Gap of a frustration-free condensate with 4 modes

N bosons with annihilators a, b, c, d have the Hamiltonian H/N, where H = B₁†B₁ + 2B₂†B₂ + 2B₃†B₃ + B₄†B₄ + 3B₅†B₅ + B₆†B₆ + 3B₇†B₇ and
B₁ = a² − b²
B₂ = 2ac − ad
B₃ = ac − bc
B₄ = ad − 2bc
B₅ = 2c² − cd
B₆ = 4c² − d²
B₇ = 2cd − d²
Bound the least nonzero level Δ as N → ∞.

All bounds are rounded outwards (lower ones down, upper ones up). The percentage width comes from the printed bounds.

H is a sum of positive terms hᵢⱼ, one for each pair of particles. On monomials in the creation operators it acts by differentiation, and is an integer matrix. It conserves n(c) + n(d). Two particles: H = [[2,−2], [−2,2]] on a²,b²; H = [[10,−4,−2], [−4,3,−2], [−2,−2,6]] on ac,ad,bc; H = [[56,−6,−8], [−12,15,−12], [−8,−6,8]] on c²,cd,d²; and H = 0 on any other pair. So a pair term has norm at most 58.481.

Upper bounds. A condensate φ on which every B vanishes has zero energy. Move one boson to an eigenvector of the weighted sum of ∇B∇Bᵀ/|φ|². That state is an eigenstate of H/N up to an error of order 1/√N, so each nonzero eigenvalue x is at least Δ. A search for condensates with low x gave these examples. By amplitudes a:b:c:d,
1:−1:0:0 has [[4,4,0,0], [4,4,0,0], [0,0,20,−2], [0,0,−2,3]]/2, x(x − 4)(2x² − 23x + 28) = 0, so Δ ≤ (23 − √305)/4 ≤ 1.384.
0:0:1:2 has [[6,−6,0,0], [−6,6,0,0], [0,0,124,−62], [0,0,−62,31]]/5, x²(5x − 12)(x − 31) = 0, so Δ ≤ 12/5.
1:1:6:12 has [[220,−220,−24,12], [−220,220,24,−12], [−24,24,4476,−2238], [12,−12,−2238,1119]]/182, x²(2366x² − 78455x + 175740) = 0, so Δ ≤ 2.417.
1:1:1:2 has [[10,−10,−4,2], [−10,10,4,−2], [−4,4,136,−68], [2,−2,−68,34]]/7, x²(7x² − 190x + 480) = 0, so Δ ≤ (95 − √5665)/7 ≤ 2.820.
1:1:2:4 has [[28,−28,−8,4], [−28,28,8,−4], [−8,8,508,−254], [4,−4,−254,127]]/22, x²(242x² − 7601x + 17700) = 0, so Δ ≤ 2.533.

Lower bounds. H² sums products of pair terms that coincide (≥ 0), share one particle (T) or are disjoint (R ≥ 0). If T + tR ≥ κH for n particles and some fixed t, averaging over the n-subsets of N particles gives T + tR(n − 3)/(N − 3) ≥ κH(N − 2)/(n − 2). For large N the left side is at most H², so Δ ≥ κ/(n − 2). For n = 3, κ is the least generalized eigenvalue away from the zero mode. On the classes of connected states on which H acts, leaving out repeated spectra:
a³,ab²: H = [[6,−2], [−6,2]], T = [[24,−8], [−24,8]], κ = 4
a²c,a²d,abc,abd,b²c,b²d: H = [[22,−8,−2,0,−2,0], [−8,8,−2,0,0,−2], [−4,−4,16,−4,−4,0], [0,0,−4,3,−4,0], [−2,0,−2,−2,14,0], [0,−2,0,0,0,2]], T = [[312,−136,−32,12,−56,16], [−136,74,−22,8,24,−12], [−64,−44,132,−20,−48,8], [24,16,−20,4,−32,0], [−56,24,−24,−16,120,0], [16,−12,4,0,0,0]], 5κ⁵ − 123κ⁴ + 508κ³ + 5058κ² − 27904κ − 15008 = 0, κ = −6.231
ac²,acd,ad²,bc²,bcd,bd²: H = [[76,−10,−8,−4,0,0], [−20,28,−20,−4,−2,0], [−8,−10,14,0,−2,0], [−4,−2,0,68,−6,−8], [0,−2,−4,−12,21,−12], [0,0,0,−8,−6,8]], T = [[2544,−526,−80,−488,60,32], [−1052,678,−396,−260,−10,56], [−80,−198,210,96,−40,24], [−488,−130,96,1424,−104,−96], [120,−10,−80,−208,184,−72], [32,28,24,−96,−36,0]], κ = −10.03
c³,c²d,cd²,d³: H = [[168,−12,−8,0], [−36,86,−24,−24], [−24,−24,38,−36], [0,−8,−12,24]], T = [[19032,−2100,−920,576], [−6300,4586,−1464,−456], [−2760,−1464,1706,−1116], [576,−152,−372,600]], 11κ³ − 2098κ² + 109091κ − 1544160 = 0, κ = 23.37
That proves nothing.
For n = 4, t = 1, κ is the least generalized eigenvalue away from the zero mode. On the classes of connected states on which H acts:
a⁴,a²b²,b⁴: H = [[12,−2,0], [−12,4,−12], [0,−2,12]], T + R = [[120,−24,24], [−144,48,−144], [24,−24,120]], (κ − 8)(κ − 12) = 0, κ = 8
a³b,ab³: H = [[6,−6], [−6,6]], T + R = [[48,−48], [−48,48]], κ = 8
the 8 states connected to a³c: κ = −5.142
the 9 states connected to a²c²: κ = −6.579
the 8 states connected to ac³: κ = −4.398
c⁴,c³d,c²d²,cd³,d⁴: H = [[336,−18,−8,0,0], [−72,213,−36,−24,0], [−48,−54,124,−54,−48], [0,−24,−36,69,−72], [0,0,−8,−18,48]], T + R = [[94944,−8316,−2592,864,384], [−33264,38262,−9000,−3504,3456], [−15552,−13500,15084,−6588,−1728], [3456,−3504,−4392,6870,−5616], [384,864,−288,−1404,2784]], κ = 50.43
That proves nothing.

Lower bounds on Δ as n grows. Knabe's version uses only the n-particle gap ε and the pair term's norm, and the other columns are κ/(n − 2):
n | largest matrix | gap ε of H ≥ | Knabe (ε − 58.481)/(n − 2) | t = 0 | t = 1 | t = 100 | seconds
3 | 6 | 1.361 | none | fails (≈ −10) | fails (≈ −10) | fails (≈ −10) | 0.02
4 | 9 | 2.929 | none | fails (≈ −4.5) | fails (≈ −3.3) | fails (≈ −1.4) | 0.03
5 | 12 | 4.407 | none | fails (≈ −2.3) | fails (≈ −1.3) | 1.289 | 0.04
7 | 20 | 7.251 | none | fails (≈ −0.89) | fails (≈ −0.20) | 1.340 | 0.07
10 | 36 | 11.44 | none | fails (≈ −0.15) | 0.396 | 1.359 | 0.1
15 | 72 | 18.39 | none | 0.388 | 0.779 | 1.369 | 0.4
25 | 182 | 32.25 | none | 0.796 | 1.04 | 1.3762 | 2

So 1.3762 ≤ Δ ≤ 1.384, a width of 0.56% of the upper bound. A worst state (uncertified) at n = 25, t = 100 has mean composition 48:48:<1:4%, against 50:50:0:0% for the best condensate above.